Hydrogen in a spherical cavity with a screening cloud: Temple and Lehmann bounds

In atomic units, H = −½∇² − 1/r + 1 − (4/27)r² acts in the 3D continuum region r < 1.5, with ψ = 0 at r = 1.5. The terms after the first two are the potential of a uniform cloud of charge −1 that fills the ball. Enclose E, the second level with ℓ = 1. Levels are counted within that sector.

Bounds, including intermediate ones, are rounded outwards (lower ones down, upper ones up). Gaps and percentages come from the printed numbers.

If E < ρ ≤ E₃, the third level, then (H − E)(H − ρ) ≥ 0. That gives Temple's E ≥ ⟨H⟩ − variance/(ρ − ⟨H⟩) whenever ⟨H⟩ < ρ. The terms 1 − (4/27)r² are at least 2/3. Removing the wall at r = 1.5 lowers every level, to the Coulomb level n = 1 + 3 = 4, so E₃ ≥ −1²/(2·4²) + 2/3 ≥ 0.6354. A share 0.069 of the kinetic energy holds −1/r above its level n = 2, −0.125/0.069. The other 0.931 sees the empty cavity, whose third level exceeds 26.42, so E₃ ≥ 0.931·26.42 − 0.125/0.069 + 2/3 ≥ 23.45. The tangent 1/r ≤ (11/32)/r² + 8/11 turns the empty cavity's Bessel order 3/2 into 5/4. That function's third positive zero exceeds 10.54, so E₃ ≥ 10.54²/4.5 − 8/11 + 2/3 ≥ 24.62. Rounding down, take ρ = 24.

Put r = 1.5x and write the radial function as r f(x). On 0 < x < 1,
  Hf = [−2x f″ − 8f′ − (6 − 9x + 3x³)f]/(9x).
The measure is x⁴ dx, and f needs f(1) = 0. The first four basis functions are
  f₁ = 1 − x,  Hf₁ = (2/9)/x + 5/3 − x − (1/3)x² + (1/3)x³
  f₂ = x − x²,  Hf₂ = −(8/9)/x + 14/9 + (5/3)x − x² − (1/3)x³ + (1/3)x⁴
  f₃ = x² − x³,  Hf₃ = −20/9 + (10/3)x + (5/3)x² − x³ − (1/3)x⁴ + (1/3)x⁵
  f₄ = x³ − x⁴,  Hf₄ = −4x + (50/9)x² + (5/3)x³ − x⁴ − (1/3)x⁵ + (1/3)x⁶
i, j | ⟨fᵢ, fⱼ⟩ | ⟨fᵢ, Hfⱼ⟩ | ⟨Hfᵢ, Hfⱼ⟩
1, 1 | 1/105 | 157/3780 | 4523/18711
1, 2 | 1/168 | 107/3780 | 168151/748440
2, 2 | 1/252 | 47/2079 | 181193/694980
1, 3 | 1/252 | 71/3465 | 1050419/4864860
2, 3 | 1/360 | 503/27720 | 893287/3243240
3, 3 | 1/495 | 8461/540540 | 753413/2432430
1, 4 | 1/360 | 1289/83160 | 2050661/9729720
2, 4 | 1/495 | 23953/1621620 | 76421/270270
3, 4 | 1/660 | 1090/81081 | 6445459/19459440
4, 4 | 1/858 | 542/45045 | ≈0.365038316

The 2×2 secular equation 1485ε² − 27120ε + 86564 = 0 has roots 4.1225 and 14.141 (rounded up), so E ≤ 14.141. Lehmann's vector, which maximizes the Temple bound, is near
  f = 6f₁ − 7f₂ = 6 − 13x + 7x²,
  Hf = (68/9)/x − 8/9 − (53/3)x + 5x² + (13/3)x³ − (7/3)x⁴,
with ⟨H⟩ = 9364/1551 ≈ 6.037 and variance 33.39. Subtracting 33.39/17.96 ≈ 1.859 gives E ≥ 4.17.
The 3×3 secular equation ε³ − 48.1002ε² + 580.804ε − 1644.53 ≈ 0 has roots 4.1122, 12.839 and 31.150 (rounded up), so E ≤ 12.839. Lehmann's vector is near
  f = 7f₁ − 18f₂ + 10f₃ = 7 − 25x + 28x² − 10x³,
  Hf = (158/9)/x − 347/9 − (11/3)x + (97/3)x² − (5/3)x³ − (28/3)x⁴ + (10/3)x⁵,
with ⟨H⟩ = 1003/78 ≈ 12.85897 and variance 10.2049. Subtracting 10.2049/11.1410 ≈ 0.91598 gives E ≥ 11.942.
The 4×4 secular equation ε⁴ − 101.695ε³ + 3037.70ε² − 30565.8ε + 81102.5 ≈ 0 has roots 4.1115, 12.598, 27.009 and 57.978 (rounded up), so E ≤ 12.598. Lehmann's vector is near
  f = 5f₁ + f₂ − 28f₃ + 20f₄ = 5 − 4x − 29x² + 48x³ − 20x⁴,
  Hf = (2/9)/x + 649/9 − (530/3)x + (556/9)x² + (188/3)x³ − (31/3)x⁴ − 16x⁵ + (20/3)x⁶,
with ⟨H⟩ = 502139/39492 ≈ 12.7150 and variance 2.926. Subtracting 2.926/11.29 ≈ 0.2592 gives E ≥ 12.455.

More polynomials close the gap, which is given relative to Δ = E₃ − E ≈ 12.9:
functions | Ritz upper | Temple with Ritz's vector | Lehmann lower | gap/Δ | seconds
2 | 14.2 | 3.2 | 4.1 | 0.78 | 0.002
3 | 12.84 | 11.79 | 11.98 | 0.067 | 0.003
4 | 12.60 | 12.11 | 12.46 | 0.011 | 0.004
5 | 12.567 | 12.540 | 12.555 | 9.3e-4 | 0.006
7 | 12.564185 | 12.564049 | 12.564120 | 5.0e-6 | 0.01
9 | 12.56417980 | 12.56417956 | 12.56417969 | 8.5e-9 | 0.01

The lower bound that each floor gives, with four functions (the last is min Hψ/ψ for a polynomial with two nodes):
floor | ρ | Lehmann
free atom | 0.6354 | no bound
shared kinetic energy | 23.45 | 12.452
inverse-square tangent | 24.62 | 12.476
local energy | 25.5 | 12.492
At ρ = 24, raising the lower bound from 12.46 to 12.56417969 closes 74% of the 4-function gap.

Local-energy bounds on the lowest level at four values of ℓ:
ℓ | lower | upper
0 | 1.357 | 1.358
1 | 4.111 | 4.112
2 | 7.141 | 7.142
3 | 10.676 | 10.677
So E lies above the lowest levels of ℓ = 0, 1, 2 and 3.